An electron around a charged core in a spherical shell with a Robin wall: local-energy bounds

In effective atomic units, H = −½∇² − 2/r acts in the 3D continuum region 1 < r < 3, with ∂ψ/∂r = 2ψ at r = 1 and ψ = 0 at r = 3. Bound E, the lowest level with ℓ = 1, from both sides. Levels are counted within that sector.

Bounds, including intermediate ones, are rounded outwards (lower ones down, upper ones up). Gaps and shortfalls come from the printed numbers.

Since −2/r ≥ −2, and the lowest level without it is at least 1.252, E ≥ −0.7480.

Put r = 1 + 2x and write the radial function as f(x)/r. On 0 < x < 1,
  Hf = [−(1 + 4x + 4x²)f″ − (8 + 32x)f]/(8 + 32x + 32x²).
The boundary conditions are f′(0) = 6f(0) and f(1) = 0. If f > 0 inside, E lies between the extremes of the local energy e = Hf/f (Barta). For e to stay finite, f needs f″(1) = 0.

For f = a₀ + a₁x + a₂x² + a₃x³ that means 6a₀ − a₁ = 0, a₀ + a₁ + a₂ + a₃ = 0 and a₂ + 3a₃ = 0, so f = 2 + 12x − 21x² + 7x³ = (1 − x)(2 + 14x − 7x²). Then e = (13 − 4x − 112x² + 112x³)/(8 + 88x + 228x² + 112x³ − 112x⁴), which is least near x = 0.62 and greatest at x = 0, so −0.04 ≤ E ≤ 1.625.

Degree 4 allows:
  f = (1 − x)(1 + 7x + x² − 3x³) = 1 + 6x − 6x² − 4x³ + 3x⁴,
  f′ = 6 − 12x − 12x² + 12x³,
  f″ = −12 − 24x + 36x²,
  (8 + 32x + 32x²)·Hf = 4 − 8x − 36x² + 176x³ − 40x⁴ − 96x⁵,
  e = (1 − x − 10x² + 34x³ + 24x⁴)/(2 + 22x + 66x² + 58x³ − 16x⁴ − 24x⁵).
Expand both polynomials in x^j(1 − x)^(5 − j):
j | numerator | denominator | ratio
0 | 1 | 2 | 0.500
1 | 4 | 32 | 0.125
2 | −4 | 174 | −0.023
3 | 8 | 408 | 0.020
4 | 63 | 396 | 0.159
5 | 48 | 108 | 0.444
The denominators are positive, so f has no other zero and e is a weighted mean of the ratios. Rows 2 and 0 prove −0.023 ≤ E ≤ 0.500.

Degree 5 does better:
  f = (1 − x)(4 + 28x + 10x² − 28x³ + 9x⁴) = 4 + 24x − 18x² − 38x³ + 37x⁴ − 9x⁵,
  f′ = 24 − 36x − 114x² + 148x³ − 45x⁴,
  f″ = −36 − 228x + 444x² − 180x³,
  (8 + 32x + 32x²)·Hf = 4 + 52x − 12x² + 196x³ − 136x⁴ − 392x⁵ + 288x⁶,
  e = (1 + 14x + 11x² + 60x³ + 26x⁴ − 72x⁵)/(8 + 88x + 276x² + 248x³ − 126x⁴ − 152x⁵ + 72x⁶).
Expand both polynomials in x^j(1 − x)^(6 − j):
j | numerator | denominator | ratio
0 | 1 | 8 | 0.1250
1 | 20 | 136 | 0.1471
2 | 96 | 836 | 0.1148
3 | 264 | 2392 | 0.1104
4 | 427 | 3274 | 0.1304
5 | 280 | 1932 | 0.1449
6 | 40 | 414 | 0.0966
Rows 6 and 1 prove 0.0966 ≤ E ≤ 0.1471. Subdivision sharpens that to 0.0966 ≤ E ≤ 0.1323, with e least at x = 1.

The next level in the sector is Δ ≈ 2.92 higher. Polynomials fitted to flatten e about a numerical solution's energy, checked exactly, give:
degree | lower | upper | gap/Δ | seconds
5 | 0.115 | 0.134 | 0.0065 | 0.008
7 | 0.1226 | 0.1268 | 0.0014 | 0.01
9 | 0.12457 | 0.12494 | 1.3e-4 | 0.01
11 | 0.124741 | 0.124777 | 1.2e-5 | 0.02
14 | 0.1247587 | 0.1247598 | 3.8e-7 | 0.02

At E ≈ 0.1248 the eigenfunction's series begins 1 + 6x − 4.50x² − 9.00x³ + 6.04x⁴ + 7.25x⁵, and f/4 begins 1 + 6x − 4.5x² − 9.5x³ + 9.25x⁴ − 2.25x⁵. The printed f of degree 5 has ⟨r⟩ ≈ 1.830, against 1.830 for the eigenfunction (both uncertified). Its bounds are 0.012 Δ apart, while its mean energy is only 2.0e-7 Δ above E (from unrounded values). The comparison bound falls short of the best upper bound by 0.30 Δ (potential's minimum).

Local-energy bounds on the same level as the outer wall moves:
outer wall's r | lower | upper
2.4 | 0.8414 | 0.8415
2.8 | 0.2886 | 0.2887
3 | 0.1247 | 0.1248
3.6 | −0.1570 | −0.1569
The level crosses zero between r = 3 and 3.6.